The dipole moment μ_z of succinic anhydride from energy bounds alone

Succinic anhydride, C₄H₄O₃, has the SMILES O=C1CCC(=O)O1, whose order numbers its heavy atoms. The conformer taken has these (x, y, z) in Å and their images under (x, y) → (−x, −y): O1 (0, 2.24, −1.30), C2 (−0.03, 1.15, −0.81), C3 (−0.11, 0.76, 0.66), O7 (0, 0, −1.59), H on C3 (0.62, 1.33, 1.23), H on C3 (−1.11, 1.04, 1.02). Ĥ is the Coulomb Hamiltonian of 38 electrons (14 more are frozen) in 20 orbitals: 5a² 4b² 6a² 7a² 5b² 6b² 8a² 7b² 9a² 8b² 9b² 10b² 10a² 11a² 12a² 13a² 11b² 14a² 12b² of Hartree–Fock (RHF) in cc-pVDZ, and the lowest of the 13 virtual combinations closest to the STO-3G space. Its rounded integrals define a finite-basis problem, not the continuum one. Energies are in mEh, with totals counted from E(RHF) = −378.445 Eh. The Fock levels are 5a −1511 (47% on O7), 4b −1433, 6a −1386, 7a −1123, 5b −977, 6b −875 (35% on O7), 8a −800 (25% on O7), 7b −717, 9a −708, 8b −685, 9b −633 (24% on O7), 10b −620, 10a −620, 11a −604 (24% on H), 12a −577 (37% on O7), 13a −521 (26% on H), 11b −485 (33% on O7), 14a −483, 12b −455 and 15a 205. Percentages are uncertified weights of orbitals on atoms (all H together) and, below, of vectors in excitations i → a of the RHF determinant (only the largest are listed).

ψ is the lowest of 111 ¹A states (in C₂), and A is the dipole moment μ_z, Σqz over all charges q, about the centre of nuclear charge (in D). Operators are projected on these states. Enclose ⟨A⟩ in ψ from the concavity of the lowest energy of Ĥ + λA, using a sharp floor under the second level and these trial states, found anew at each λ in fixed orbitals: Ritz vectors in the Hartree–Fock determinant's Krylov spaces. Bounds are rounded outwards. Widths are taken from the printed bounds; other table entries, intermediate steps and diagnostics use unrounded values.

As exceptions, the worked example's bounds on ⟨A⟩, its δ, each λ* and ratios quoted in the text come from the printed numbers. The Ritz bound U is rounded up, and Temple's L down.

Shell by shell, RHF gives 3.277 (frozen electrons) + 2×3.263 (5a) + 2×2.700 (4b) + 2×2.996 (6a) − 2×4.515 (7a) − 2×2.600 (5b) + 2×1.027 (6b) − 2×1.823 (8a) − 2×1.799 (7b) + 2×2.595 (9a) + 2×1.461 (8b) − 2×1.016 (9b) − 2×1.806 (10b) − 2×0.237 (10a) − 2×2.322 (11a) − 2×1.517 (12a) − 2×1.984 (13a) + 2×3.461 (11b) + 2×1.088 (14a) + 2×1.908 (12b) ≈ 5.04. A's spectrum lies between A₋ = −5 and A₊ = 24.3. With ψ as a trial state, the lowest ¹A level of Ĥ + λ(A − 5) obeys E₀(λ) ≤ E₀(0) + λ(⟨A⟩ − 5). So ⟨A⟩ is enclosed by a Ritz bound U ≥ E₀(0) and Temple's L = E − σ²/(β − E) ≤ E₀(±λ), where E and σ are a trial state's mean energy and spread. β is the second level (at λ = 0, 94% 14a → 15a) rounded down, and is proved by an untimed Cholesky factorization after lifting the lowest state. λ is in mEh per D.

Krylov 4 (4 functions) has U = −11.400. At λ = 5, L = −11.8765 − 11.374²/(368 + 11.8765) ≈ −12.218, so ⟨A⟩ ≥ 5 + (−12.218 + 11.400)/5 ≈ 4.83. At λ = −5, L = −11.4396 − 5.7572²/(374 + 11.4396) ≈ −11.526, so ⟨A⟩ ≤ 5 + (−11.400 + 11.526)/5 ≈ 5.03.
λ | E | σ | β | L | ⟨A⟩
−20 | −15.302 | 20.1 | 355 | −16.396 | ≤ 5.25
−10 | −12.018 | 8.32 | 373 | −12.198 | ≤ 5.08
−5 | −11.440 | 5.76 | 374 | −11.526 | ≤ 5.03
−2 | −11.354 | 6.79 | 373 | −11.474 | ≤ 5.04
−1 | −11.367 | 7.40 | 373 | −11.510 | ≤ 5.11
0 | −11.401 | 8.07 | 372 | −11.571 | –
1 | −11.455 | 8.77 | 371 | −11.657 | ≥ 4.74
2 | −11.531 | 9.46 | 371 | −11.765 | ≥ 4.81
5 | −11.876 | 11.4 | 368 | −12.218 | ≥ 4.83
10 | −12.833 | 13.7 | 362 | −13.332 | ≥ 4.80
20 | −16.001 | 16.2 | 347 | −16.721 | ≥ 4.73

Summed over excited states, the uncertified curvature −E₀″(0) is χ = 2×2.27²/521 (94% 13a → 15a) + 2×0.490²/604 (92% 11a → 15a) + … ≈ 0.0210. If the uncertainty δ = U − L(0) = 0.171 and χ stayed constant, ±λ would give a width of 2δ/λ + χλ, which is least, 0.17, at λ* = √(0.342/0.0210) ≈ 4.0. Of the actual 0.20, rounding aside, about 56% comes from curvature, 31% from the errors of L and the rest from the error of U. Upper bounds E cannot replace L: doing so at λ = ±0.5 would claim [4.9506, 4.9609], and miss the true 4.9471.

For each trial space, trying round λ in a range set by λ*, the excitation gap and A's spread, and with the width in units of 0.0935, the distance from RHF's 5.0406 to the uncertified true 4.9471:
trial | dimension | ms each | δ | λ* | best λ tried | lower | upper | width
RHF | 1 | <0.1 | 44 | 65 | 50, −20 | 2.8 | 7.7 | 52
Krylov 2 | 2 | 0.2 | 6.0 | 24 | ±20 | 4.2 | 5.6 | 15
Krylov 4 | 4 | 0.3 | 0.17 | 4.0 | ±5 | 4.83 | 5.03 | 2.1
Krylov 6 | 6 | 0.4 | 0.0041 | 0.62 | ±0.5 | 4.933 | 4.961 | 0.30
Krylov 8 | 8 | 0.5 | 0.00010 | 0.098 | ±0.1 | 4.9449 | 4.9492 | 0.046

From Krylov 4 to Krylov 8, δ shrinks 1700-fold and the width 47-fold. The RHF value, 5.04055, is first excluded by Krylov 4, and Krylov 8 proves that correlation in this space lowers ⟨A⟩ by 0.0913 to 0.0957 D. ⟨A⟩ is positive, as RHF is the first to prove. Of the uncertified shift, −0.0935, changes of occupation (chiefly 11a −0.004, 13a −0.004, 11b −0.006 and 15a +0.017) supply 0.0243. The other −0.1178 is off-diagonal, A_pq times the density matrix, with its largest terms from 13a–15a (2×1.70×(−0.0227) ≈ −0.077) and 11a–13a (2×4.68×(−0.00407) ≈ −0.038).